Quantum free energy of an ion in a soft cubic cage at T = 1/2

With ħ and Boltzmann's constant 1, H = (p_x² + p_y² + p_z²)/2 + V on the whole of space, and V = −2x² − 2y² − 2z² + (1/4)(x² + y² + z²)² + (1/4)x⁴ + (1/4)y⁴ + (1/4)z⁴. Bound F = −T ln Z, where Z = tr e^(−H/T).

Bounds are rounded outwards (lower ones down, upper ones up), and the gaps between them come from the printed numbers, unless stated otherwise.

Expanded, V = (1/2)x⁴ + (1/2)x²y² + (1/2)x²z² + (1/2)y⁴ + (1/2)y²z² + (1/2)z⁴ − 2x² − 2y² − 2z².

Take a Gaussian state centred at 0 with covariances [5/8, 0, 0; 0, 5/8, 0; 0, 0, 5/8] in position and [2/3, 0, 0; 0, 2/3, 0; 0, 0, 2/3] in momentum. By Wick, ⟨x⁴⟩ = 75/64, ⟨x²y²⟩ = 25/64, ⟨x²z²⟩ = 25/64, ⟨y⁴⟩ = 75/64, ⟨y²z²⟩ = 25/64, ⟨z⁴⟩ = 75/64, ⟨x²⟩ = 5/8, ⟨y²⟩ = 5/8 and ⟨z²⟩ = 5/8, so ⟨H⟩ = 1 + 75/128 + 25/128 + 25/128 + 75/128 + 25/128 + 75/128 − 5/4 − 5/4 − 5/4 = −13/32. The covariances' product has eigenvalues (n + ½)² = 5/12, 5/12, 5/12, and those Bose occupations give the entropy S = Σ[(n + 1)ln(n + 1) − n ln n] ≈ 1.3082. Any state has ⟨H⟩ − TS ≥ F (Gibbs–Bogoliubov), so F ≤ −1.0603.

Oscillator states |n,m,l⟩ of frequencies 10/9, 10/9 and 10/9 have ⟨H⟩ = (243/400)n² + (81/200)nm + (81/200)nl + (243/400)m² + (81/200)ml + (243/400)l² − (167/720)n − (167/720)m − (167/720)l − 391/600, whose lowest values are −0.652, −0.276, −0.276, −0.276, 0.504, 0.504, 0.504. By Peierls's inequality their Boltzmann factors sum to at most Z, so all those with n, m, l ≤ 9 together give F ≤ −1.1650.

From below, V = (1/4)x² + (1/4)y² + (1/4)z² − 547/144 + P with P = (1/4)(x² + y² + z² − 10/3)² + (1/4)(x² − 7/6)² + (1/4)(y² − 7/6)² + (1/4)(z² − 7/6)² ≥ 0. Dropping P lowers every level, and leaves a harmonic well with floor −547/144 and ω² = 1/2, 1/2, 1/2. The floor plus Σ T ln(2 sinh(ω/2T)), about −3.79861 + 0.21428 + 0.21428 + 0.21428, gives F ≥ −3.1558.

Another split, picked for its gap in a larger basis, is V = (7/4)x² + (7/4)y² + (7/4)z² − 169/16 + P with P = (1/4)(x² + y² + z² − 11/2)² + (1/4)(x² − 2)² + (1/4)(y² − 2)² + (1/4)(z² − 2)². Now keep P, and let Π project on the harmonic well's states of few quanta. The levels of ΠHΠ bound F from above. Replacing P by the smaller PΠ(ΠPΠ)⁻¹ΠP (Bazley–Fox) bounds it from below, and changes only finitely many harmonic levels, so the rest sum exactly. Gaps are relative to the estimated mean energy above V's minimum, Δ ≈ 2.28.
quanta | states | F ≥ | F ≤ | gap/Δ | time
1 | 4 | −5.001 | −0.177 | 212% | 0.01 s
2 | 10 | −3.561 | −1.026 | 111% | 0.01 s
3 | 20 | −2.322 | −1.343 | 43% | 0.02 s
4 | 35 | −1.709 | −1.509 | 8.8% | 0.04 s
6 | 84 | −1.603 | −1.567 | 1.6% | 0.1 s
8 | 165 | −1.5887 | −1.5839 | 0.21% | 0.3 s
11 | 364 | −1.58718 | −1.58672 | 0.020% | 0.9 s
14 | 680 | −1.587050 | −1.587008 | 0.0018% | 3 s
With 84 states the first levels lie in [−1.20, −1.18], [−0.62, −0.56], [−0.62, −0.56], [−0.62, −0.56], [0.14, 0.20], [0.14, 0.20], [0.14, 0.20]. With the first split, 84 states would leave an unrounded gap of 18% of Δ. That split's harmonic bound beats the first row's lower bound.

These are the bounds on F over a range of temperatures, with each simple method's parameters chosen anew.
T | harmonic: F ≥ | 680 states | Gaussian: F ≤ | Peierls: F ≤
1 | −4.556 | [−2.726, −2.725] | −2.032 | −2.275
1/2 | −3.156 | [−1.588, −1.587] | −1.060 | −1.165
1/4 | −2.735 | [−1.254, −1.253] | −0.835 | −0.848
1/8 | −2.645 | [−1.194, −1.193] | −0.814 | −0.815